Young-diagram inequalities for an SU(3) strip with three sites, two squares and eight pentagons per cell

For each n ∈ ℤ, the sites aₙ, bₙ and cₙ have three states (colours), P swaps two sites, and

H = Σₙ [P(aₙ, bₙ) + P(bₙ, cₙ₊₁) + 2 [P(aₙ, cₙ) + P(cₙ, aₙ₊₁) + P(cₙ, aₙ₊₂)] + P(bₙ, bₙ₊₁)].

Bound the ground-state energy per cell, e, in exact rationals.

Bounds and percentage ranges are rounded outwards (lower ends down, upper ends up), but values after ≈ are rounded to the nearest. The gap and percentages come from the printed bounds.

Averaged over n, let x = ⟨P(aₙ, bₙ) + P(bₙ, cₙ₊₁)⟩/2, y = ⟨P(aₙ, cₙ)⟩, z = ⟨P(bₙ, bₙ₊₁)⟩, u = ⟨P(cₙ, aₙ₊₁)⟩ and v = ⟨P(cₙ, aₙ₊₂)⟩, so that e = 2x + 2y + z + 2u + 2v. A block here is two groups of sites, with one coupling inside each and one between them. The sum P(A) of all swaps in a group equals Σ(column − row) over the boxes of its Young diagram, which has at most three rows and is written by row lengths. The swaps across are P(A; B) = P(A ∪ B) − P(A) − P(B), and α⊗β → γ gives the diagrams of A, B and A ∪ B. A block's lowest level, averaged over its images under the lattice's symmetries, is a linear inequality on the means, and a linear program combines these.

Single bonds give x ≥ −1, y ≥ −1, z ≥ −1, u ≥ −1 and v ≥ −1, so e ≥ −2 − 2 − 1 − 2 − 2 = −9. Such blocks of three gain nothing in x, y, z, u and v alone.

Blocks of four sites:
- P(b₁, a₂; b₂, c₂) is least for [11]⊗[2] → [211], at −2 + 1 − 1 = −2, tied with [2]⊗[11] → [211] and [2]⊗[2] → [22], so 2x + y + z ≥ −2 (the last optimum had −4).
- P(c₁, c₂; a₂, a₃) is least for [11]⊗[2] → [211], at −2 + 1 − 1 = −2, tied with [2]⊗[11] → [211] and [2]⊗[2] → [22], so y + 2u + v ≥ −2 (was −4).
Then e = (2x + y + z) + (y + 2u + v) + v ≥ −2 − 2 − 1 = −5. An optimal point is x = −4/7, y = −1/7, z = −5/7, u = −3/7, v = −1. Such blocks of five or six gain nothing in x, y, z, u and v alone.

Bring in the uncoupled p = ⟨P(aₙ, aₙ₊₂) + P(cₙ, cₙ₊₂)⟩/2, which must cancel in the end:
- P(c₁, c₂, b₃, c₃; a₃) is least for [22]⊗[1] → [221], at −2 − 0 = −2, tied with [31]⊗[1] → [311], so x + y + u + v ≥ −2 (was −15/7).
- P(a₁, c₁, c₂, b₃, c₃; a₃) is least for [32]⊗[1] → [321], at 0 − 2 = −2, tied with [41]⊗[1] → [411], so x + y + u + v + p ≥ −2.
- P(b₁, a₂, b₃, c₃; b₂) is least for [22]⊗[1] → [221], at −2 − 0 = −2, tied with [31]⊗[1] → [311], so x + z ≥ −1 (was −9/7).
- 2P(a₁, a₃; c₁) − P(a₁, a₃) is least for [11]⊗[1] → [111], at 2(−3 + 1) − (−1) = −3, tied with [2]⊗[1] → [21], so 2y + 2v − p ≥ −3.
Then e = (3/4)(x + y + u + v) + (1/4)(x + y + u + v + p) + (x + z) + (1/2)(y + 2u + v) + (1/4)(2y + 2v − p) ≥ −3/2 − 1/2 − 1 − 1 − 3/4 = −19/4 = −4.75. An optimal point is x = −1/4, y = −1/2, z = −3/4, u = −1/4, v = −1, p = 0.

All two-group blocks of up to six among nine consecutive sites (ordered a₁, b₁, c₁, a₂, …), with 17 unknowns, stay at −19/4. The uncoupled p was picked with hindsight, by trying subsets of the means in this program's certificate.

From above, take products of antisymmetrized blocks. A swap is −1 inside one, and between blocks its mean is the chance of equal colours. Periods of 1, 2, 3 and 4 cells were searched.
- Single sites, repeated every two cells: give colour 1 to a₁, a₂, colour 2 to b₁, c₁ and colour 3 to b₂, c₂. Then x = 0, y = 0, z = 0, u = 0 and v = 0, so e ≤ 0.
- Pairs, repeated every two cells: antisymmetrize c₁a₂ in colours {1, 2} and c₂a₃ in colours {1, 3}; give colour 2 to b₁ and colour 3 to b₂. Then x = 0, y = 1/4, z = 0, u = −1 and v = 1/4, so e ≤ −1.
- Up to three sites, repeated every three cells: antisymmetrize a₁c₁a₂ in a singlet, b₁b₂b₃ in a singlet and c₂a₃c₃ in a singlet. Then x = 1/3, y = (−2×1 + 1/3)/3 = −5/9, z = (−2×1 + 1/3)/3 = −5/9, u = (−2×1 + 1/3)/3 = −5/9 and v = 1/3, so e ≤ −13/9 ≈ −1.4444.

Numerically, weighted clusters of 9 sites certify e ≥ −4.156 (0.5 s for the best cluster tried), and a matrix-product state of bond dimension 32 certifies e ≤ −2.917 (8 s). The gap between the rational bounds −19/4 and −13/9 is 3.31, about 56% of the best upper bound's depth below the infinite-temperature energy of 3. By the numerical bounds, the rational lower bound's own error is 17 to 56% of that gap.

The matrix-product state has x = −0.149, y = −0.421, z = −0.424, u = −0.157, v = −0.520 and p = 0.219 (uncertified).

With coupling J on the y, u and v bonds, e = 2x + Jy + z + Ju + Jv. Leaving out the uncoupled pairs, the inequalities above give:

J | optimal x, y, z, u, v | e ≥
0 to 1 | −1, 0, 0, 0, −1 | −2 − J
1 to 4 | 0, −1, −1, 0, −1 | −1 − 2J